Temple and Lehmann bounds for a Coulomb-plus-logarithmic potential for charmonium in the s wave

In the continuum in three dimensions, H = −0.625∇² + V(r), in GeV and GeV⁻¹, for two quarks of mass 1.6, with V(r) = −0.3/r + 0.6 ln r. Bound the lowest level E with ℓ = 0, using N-term polynomials in r times r e^(−0.8r) or in r² times r e^(−0.2r²) as reduced radial functions. Errors are relative to the kinetic energy.

Bounds are rounded outwards (lower ones down, upper ones up), and Temple's parameter ρ is rounded down. Errors and the gap come from the printed numbers.

Temple's bound, E ≥ ⟨H⟩ − σ²/(ρ − ⟨H⟩) with σ² = ⟨H²⟩ − ⟨H⟩², follows from (H − E)(H − ρ) ≥ 0. It needs a ρ above ⟨H⟩ and no higher than the rest of this sector's spectrum. Interval arithmetic shows V ≥ 1.1837 − 1.8875/r. That Coulomb potential, a constant plus 0.625[−b/r] with b = 3.02, adds 0.625[−b²/(2n + 2)²] to that constant for n nodes. It therefore has its second level at 1.1837 + 0.625[−(3.02/4)²] ≈ 0.8274, so take ρ = 0.82. For reference, node counting gives 0.416482611 < E < 0.416482612, with a kinetic energy near 0.421. The tables give the N-term Ritz upper bound, that state's variance and Temple bound, and Lehmann's lower bound. Brackets give errors from the middle of the node count's interval.

For u = r e^(−0.8r), Hu/u = 0.7/r − 0.4 + 0.6 ln r. ⟨1/r⟩ = 4/5 = 0.8 and ⟨ln r⟩ ≈ 0.4527807, so ⟨H⟩ ≈ 0.431668. The square is 0.49/r² − 0.56/r + 0.16 + 0.36 ln²(r) + 0.84 ln(r)/r − 0.48 ln r, so ⟨H²⟩ ≈ 0.627200 − 0.448000 + 0.160000 + 0.215980 − 0.031731 − 0.217335 ≈ 0.306114 and σ² ≈ 0.11978. Temple subtracts 0.11978/0.38833 ≈ 0.3084.
With u normalized and ru added, the matrices of 1, H and H² are S ≈ [[1, 1.875], [1.875, 4.6875]], H ≈ [[0.431668, 0.834378], [0.834378, 2.97657]] and G ≈ [[0.306114, 0.153547], [0.153547, 2.87153]]. From the unrounded entries, Ritz's equation is λ² − 1.59667λ + 0.502361 ≈ 0. Lehmann's bound, the best Temple bound in the span, is the root below ρ of det(G − ρH − λ(H − ρS)), here λ² − 5.53195λ + 1.91715 ≈ 0.
N | Ritz | its σ² | its Temple bound | Lehmann
1 | 0.432 (3.7%) | 0.1198 | 0.123 (70%) | 0.123 (70%)
2 | 0.431 (3.4%) | 0.1474 | 0.052 (87%) | 0.371 (11%)
3 | 0.4202 (0.88%) | 0.0350 | 0.332 (20%) | 0.402 (3.4%)
4 | 0.41680 (0.075%) | 0.00352 | 0.4080 (2.0%) | 0.4146 (0.45%)
6 | 0.4164838 (0.00028%) | 0.000130 | 0.41616 (0.077%) | 0.41628 (0.048%)
8 | 0.41648328 (0.00016%) | 0.000185 | 0.41602 (0.11%) | 0.41632 (0.039%)
At N = 8 (0.1 s), the Ritz state's innermost 1% of probability carries 98% of σ², and its outermost 1% carries under 1%. The node count's ρ = 1.012 would take Lehmann's bound to 0.416411 (0.017%).

For u = r e^(−0.2r²), Hu/u = −0.3/r + 0.75 − 0.1r² + 0.6 ln r. ⟨1/r⟩ = 0.4√10/√π ≈ 0.713650, ⟨r²⟩ = 15/4 = 3.75 and ⟨ln r⟩ ≈ 0.476390, so ⟨H⟩ ≈ 0.446739. The square is 0.09/r² − 0.45/r + 0.5625 + 0.06r − 0.15r² + 0.01r⁴ + 0.36 ln²(r) − 0.36 ln(r)/r + 0.9 ln r − 0.12r² ln r, so ⟨H²⟩ ≈ 0.0720000 − 0.3211423 + 0.5625000 + 0.1070474 − 0.5625000 + 0.2343750 + 0.1658334 − 0.0435565 + 0.4287513 − 0.3643757 ≈ 0.278933 and σ² ≈ 0.07936. Temple subtracts 0.07936/0.3733 ≈ 0.2126.
Adding r²u gives S ≈ [[1, 3.75], [3.75, 23.4375]], H ≈ [[0.446739, 1.75539], [1.75539, 17.9684]] and G ≈ [[0.278933, 1.06059], [1.06059, 18.5077]]. From the unrounded entries, Ritz's equation is λ² − 1.62916λ + 0.527550 ≈ 0. Lehmann's is λ² − 1.80371λ + 0.371322 ≈ 0.
N | Ritz | its σ² | its Temple bound | Lehmann
1 | 0.447 (7.2%) | 0.0794 | 0.234 (43%) | 0.234 (43%)
2 | 0.446 (7.0%) | 0.0814 | 0.228 (45%) | 0.237 (43%)
3 | 0.4265 (2.4%) | 0.0581 | 0.278 (33%) | 0.307 (26%)
4 | 0.4245 (1.9%) | 0.0546 | 0.286 (31%) | 0.309 (26%)
6 | 0.4203 (0.91%) | 0.0429 | 0.312 (25%) | 0.331 (20%)
8 | 0.4188 (0.55%) | 0.0359 | 0.329 (21%) | 0.343 (17%)
At N = 8 (0.8 s), the Ritz state's innermost 1% of probability carries 72% of σ², and its outermost 1% carries 2%.

With ρ = 0.82, the tables give at best 0.41632 ≤ E ≤ 0.41648328, a gap of 0.039%.